Weighted Anderson clusters for the spin-3/2 Heisenberg cross-coupled ladder

Each cell n ∈ ℤ has spins aₙ and bₙ of length 3/2 (ħ = 1), and

H = Σₙ [aₙ·aₙ₊₁ + bₙ·bₙ₊₁ + 0.75 aₙ·bₙ + 2 (aₙ·bₙ₊₁ + bₙ·aₙ₊₁)].

Bound the ground-state energy per cell, e, by sharing each coupling among its copies in a finite cluster, equally and then optimally.

Gaps come from the printed, rounded bounds.

If the translates of K add up to H, then e is at least K's lowest level. All bounds are verified and rounded outwards. On the consecutive sites a₁, b₁, a₂, b₂ (written a₁…b₂), equal shares give

K = a₁·a₂ + b₁·b₂ + (3/8) (a₁·b₁ + a₂·b₂) + 2 (a₁·b₂ + b₁·a₂).

For total spin 0, with a₁ + b₁ of length 0, 1, 2 or 3, the matrix is [[−45/16, 5√3/2, 0, 0], [5√3/2, −81/16, 4√15/5, 0], [0, 4√15/5, −153/16, 3√35/10], [0, 0, 3√35/10, −261/16]]. The lowest sectors of K begin at −16.8105 for total spin 0 (4 multiplets), −15.239 for 1 (9), −12.138 for 2 (11) and −7.519 for 3 (10). So e ≥ −16.811.

On a₁…a₃, equal shares give

K = (1/2) (a₁·a₂ + a₂·a₃) + b₁·b₂ + (3/8) (a₁·b₁ + a₂·b₂) + 2 a₁·b₂ + b₁·a₂ + b₂·a₃.

The lowest sectors of K begin at −13.166 for total spin ½ (20 multiplets), −15.1593 for 3/2 (34), −13.303 for 5/2 (36) and −10.612 for 7/2 (30). So e ≥ −15.160.

The lowest multiplet has ⟨a₁·a₂⟩ = −2.30 and ⟨a₂·a₃⟩ = −2.61; ⟨b₁·a₂⟩ = −3.12 and ⟨b₂·a₃⟩ = −2.52. To first order, moving part of a positive coupling to a copy with a higher mean raises the level. Optimizing and rounding gives

K = 0.6 a₁·a₂ + 0.4 a₂·a₃ + b₁·b₂ − 0.5 a₁·b₁ + 1.25 a₂·b₂ + 2 a₁·b₂ + 0.3 b₁·a₂ + 1.7 b₂·a₃.

The lowest sectors of K begin at −14.939 for total spin 3/2, −14.945 for 5/2, −14.636 for 7/2 and −13.955 for 9/2. So e ≥ −14.945. This cluster's −14.937 in the table below uses the shares before rounding.

Matrix-product states of bond dimension χ give e ≤ −12.751 (χ = 2), −13.452 (χ = 4), −13.624 (χ = 8), −13.674 (χ = 16), −13.692 (χ = 32) and −13.695 (χ = 48). For 5 of the 7 clusters tried, picked by their results, the table has the lower bound with equal shares, that level's total spin, and the bound with optimized shares. A gap is the distance to −13.695 as a fraction of |e| ≈ 13.695.

cluster | spins | states | equal shares | total spin | gap | optimized | gap | time
a₁…b₂ | 4 | 256 | −16.811 | 0 | 23% | −16.811 | 23% | 0.02 s
a₁…a₃ | 5 | 1024 | −15.160 | 3/2 | 11% | −14.937 | 9.1% | 0.1 s
a₁…b₃ | 6 | 4096 | −14.325 | 3 | 4.6% | −14.272 | 4.2% | 0.1 s
b₁…a₄ | 6 | 4096 | −15.289 | 0 | 12% | −14.813 | 8.2% | 0.2 s
a₁…a₄ | 7 | 16384 | −14.459 | 3/2 | 5.6% | −14.271 | 4.2% | 1 s

So −14.271 ≤ e ≤ −13.695. The lower bound comes from the row a₁…a₄, whose shares are listed below. On a₁…b₃ optimizing gains 0.053. With the rest kept equal, reweighting aₙ·aₙ₊₁ and bₙ·bₙ₊₁ alone recovers under 0.1% of the unrounded gain; aₙ·bₙ alone, over 99.9%; aₙ·bₙ₊₁ and bₙ·aₙ₊₁ alone, under 0.1%.

On a₁…a₄, the rounded shares below, listed from left to right, prove e ≥ −14.271. At the optimum, some state of the lowest level gives all copies of a term one mean. The means are uncertified.

term | copies' means at equal shares | new shares | common mean at the optimum | trial state
aₙ·aₙ₊₁ | −2.25, −2.30, −2.73 | 0.69, 0.5, −0.19 | −2.352 | −2.274
bₙ·bₙ₊₁ | −2.37, −2.20 | 0.5, 0.5 | −2.352 | −2.274
aₙ·bₙ | 2.15, 2.08, 2.16 | 0.68, 0.39, −0.32 | 2.146 | 2.152
aₙ·bₙ₊₁ | −3.00, −2.82 | 0.69, 1.31 | −2.794 | −2.690
bₙ·aₙ₊₁ | −2.81, −2.60, −2.89 | 1, 0.69, 0.31 | −2.794 | −2.691

With coupling J on aₙ·bₙ₊₁ and bₙ·aₙ₊₁, the cluster a₁…a₃ has these rounded best shares. The upper bounds use χ ≤ 16.

J | equal-share bound | shares of aₙ·aₙ₊₁ | aₙ·bₙ | bₙ·aₙ₊₁ | e ≥ | e ≤
0.5 | −7.014 | 0.5, 0.5 | 0.55, 0.2 | 0.3, 0.2 | −6.987 | −6.050
1 | −9.395 | 0.5, 0.5 | 0.7, 0.05 | 0.4, 0.6 | −9.367 | −8.426
3 | −21.230 | 0.5, 0.5 | −0.5, 1.25 | 0.25, 2.75 | −20.771 | −19.094
4 | −27.421 | 0.5, 0.5 | −0.5, 1.25 | 0.25, 3.75 | −26.684 | −24.577